A one-dimensional mixture of four Bose gases with contact repulsion

Spinless particles fill an infinite line, with ħ = 1, total density 1 and pair potentials λc δ(x − x′). We bound the ground-state energy per particle, E, at λ = 0.02, 0.1, 0.5 and 5.

Species | Density | Mass | c with A | c with B | c with C | c with D
A (boson) | 0.1 | 1 | 2 | 1 | 0 | 1
B (boson) | 0.3 | 1 | 1 | 3 | 3 | 0
C (boson) | 0.4 | 2 | 0 | 3 | 8 | 3
D (boson) | 0.2 | 5 | 1 | 0 | 3 | 5

Bounds on E and e(γ) are rounded outwards (lower ones down, upper ones up). Gaps come from the printed numbers.

A Lieb–Liniger gas of density n, inverse mass μ and coupling g has the energy density μn³e(γ)/2, with γ = g/(μn). Here e rises from γ at weak coupling to π²/3, and is enclosed from its integral equation, at the unrounded γ. The lowest state of any symmetry is bosonic, so this is a lower bound for any set of species that share μ and g. Split H into such pieces, where the μ's of those that hold a species add to at most its 1/mass, and the g's of those that hold a pair to at most its λc. The pieces' energies add to a lower bound.

λ | Piece | n | μ | g | γ | e(γ) ≥ | Energy
0.02 | AD | 0.3 | 0.035 | 0.02 | 1.90 | 1.016 | 0.000480
0.02 | BC | 0.7 | 0.27 | 0.06 | 0.317 | 0.2480 | 0.011484
0.02 | CD | 0.6 | 0.148 | 0.06 | 0.676 | 0.4691 | 0.007498
0.02 | A | 0.1 | 0.965 | 0.02 | 0.207 | 0.1699 | 0.000082
0.02 | C | 0.4 | 0.082 | 0.04 | 1.22 | 0.7421 | 0.001947
0.02 | D | 0.2 | 0.017 | 0.02 | 5.88 | 1.902 | 0.000129
So E ≥ 0.02162. Unused coupling: AB 0.02.
0.1 | AD | 0.3 | 0.039 | 0.1 | 8.55 | 2.196 | 0.00116
0.1 | BC | 0.7 | 0.28 | 0.3 | 1.53 | 0.8746 | 0.04200
0.1 | CD | 0.6 | 0.161 | 0.3 | 3.11 | 1.379 | 0.02398
0.1 | A | 0.1 | 0.961 | 0.1 | 1.04 | 0.6588 | 0.00032
0.1 | C | 0.4 | 0.059 | 0.2 | 8.47 | 2.189 | 0.00413
So E ≥ 0.0715. Unused coupling: AB 0.1, DD 0.1.
0.5 | AB | 0.4 | 0.68 | 0.32 | 1.18 | 0.7226 | 0.0157
0.5 | AD | 0.3 | 0.019 | 0.27 | 47.4 | 3.029 | 0.0008
0.5 | BC | 0.7 | 0.319 | 1.18 | 5.28 | 1.814 | 0.0992
0.5 | CD | 0.6 | 0.181 | 1.5 | 13.8 | 2.523 | 0.0493
0.5 | A | 0.1 | 0.301 | 0.41 | 13.6 | 2.514 | 0.0004
So E ≥ 0.165. Unused coupling: AB 0.18, AD 0.23, BC 0.32, CC 1.32, DD 0.73.
5 | AB | 0.4 | 0.5 | 3.4 | 17.0 | 2.641 | 0.0423
5 | AD | 0.3 | 0.2 | 5 | 83.3 | 3.137 | 0.0085
5 | BC | 0.7 | 0.5 | 11.6 | 33.1 | 2.927 | 0.2510
5 | A | 0.1 | 0.3 | 1.6 | 53.3 | 3.056 | 0.0005
So E ≥ 0.302. Unused coupling: AB 1.6, BC 3.4, CC 28.4, CD 15, DD 20.

From above, a group of species shares one Lieb–Liniger wavefunction, with μ averaged over its particles and g over its pairs. Groups that overlap are independent, and add the mean field λc n n′ for each two of their species. Separate domains divide the line; n is then the density inside one, and its energy is weighted by its share.

λ | Group | Domain (share) | n | μ | g | γ | e(γ) ≤ | Energy
0.02 | A | 1 (1) | 0.1 | 1 | 0.04 | 0.400 | 0.3030 | 0.000152
0.02 | B | 1 (1) | 0.3 | 1 | 0.06 | 0.200 | 0.1647 | 0.002223
0.02 | C | 1 (1) | 0.4 | 0.5 | 0.16 | 0.800 | 0.5372 | 0.008595
0.02 | D | 1 (1) | 0.2 | 0.2 | 0.1 | 2.50 | 1.212 | 0.000970
Mean field adds 0.013000, so E ≤ 0.02494.
0.1 | A | 1 (0.61) | 10/61 | 1 | 0.2 | 1.22 | 0.7425 | 0.00100
0.1 | C | 1 (0.61) | 40/61 | 0.5 | 0.8 | 2.44 | 1.194 | 0.05134
0.1 | B | 2 (0.39) | 10/13 | 1 | 0.3 | 0.390 | 0.2965 | 0.02632
0.1 | D | 2 (0.39) | 20/39 | 0.2 | 0.5 | 4.88 | 1.748 | 0.00919
So E ≤ 0.0879.
0.5 | A | 1 (0.59) | 10/59 | 1 | 1 | 5.90 | 1.905 | 0.0027
0.5 | C | 1 (0.59) | 40/59 | 0.5 | 4 | 11.8 | 2.424 | 0.1114
0.5 | B | 2 (0.41) | 30/41 | 1 | 1.5 | 2.05 | 1.068 | 0.0858
0.5 | D | 2 (0.41) | 20/41 | 0.2 | 2.5 | 25.6 | 2.834 | 0.0135
So E ≤ 0.214.
5 | A | 1 (0.53) | 10/53 | 1 | 10 | 53.0 | 3.056 | 0.0054
5 | C | 1 (0.53) | 40/53 | 0.5 | 40 | 106 | 3.170 | 0.1806
5 | B | 2 (0.47) | 30/47 | 1 | 15 | 23.5 | 2.798 | 0.1710
5 | D | 2 (0.47) | 20/47 | 0.2 | 25 | 294 | 3.246 | 0.0118
So E ≤ 0.369.

Method | λ = 0.02 | λ = 0.1 | λ = 0.5 | λ = 5
E ≥, pieces of one species (0.03 s per λ) | 0.01193 | 0.0364 | 0.071 | 0.096
E ≥, pieces of up to two species (0.08 s) | 0.02162 | 0.0715 | 0.165 | 0.302
E ≥, pieces of up to three species (0.08 s) | 0.02162 | 0.0715 | 0.165 | 0.302
E ≥, pieces of up to four species (0.08 s) | 0.02162 | 0.0715 | 0.165 | 0.302
E ≤, all independent | 0.02494 | 0.1015 | 0.397 | 3.347
E ≤, one group | 0.02686 | 0.1132 | 0.378 | 0.898
E ≤, all apart | 0.04006 | 0.1507 | 0.413 | 0.833
E ≤, best grouping | 0.02494 | 0.0879 | 0.214 | 0.369
best gap/upper bound | 13% | 19% | 23% | 18%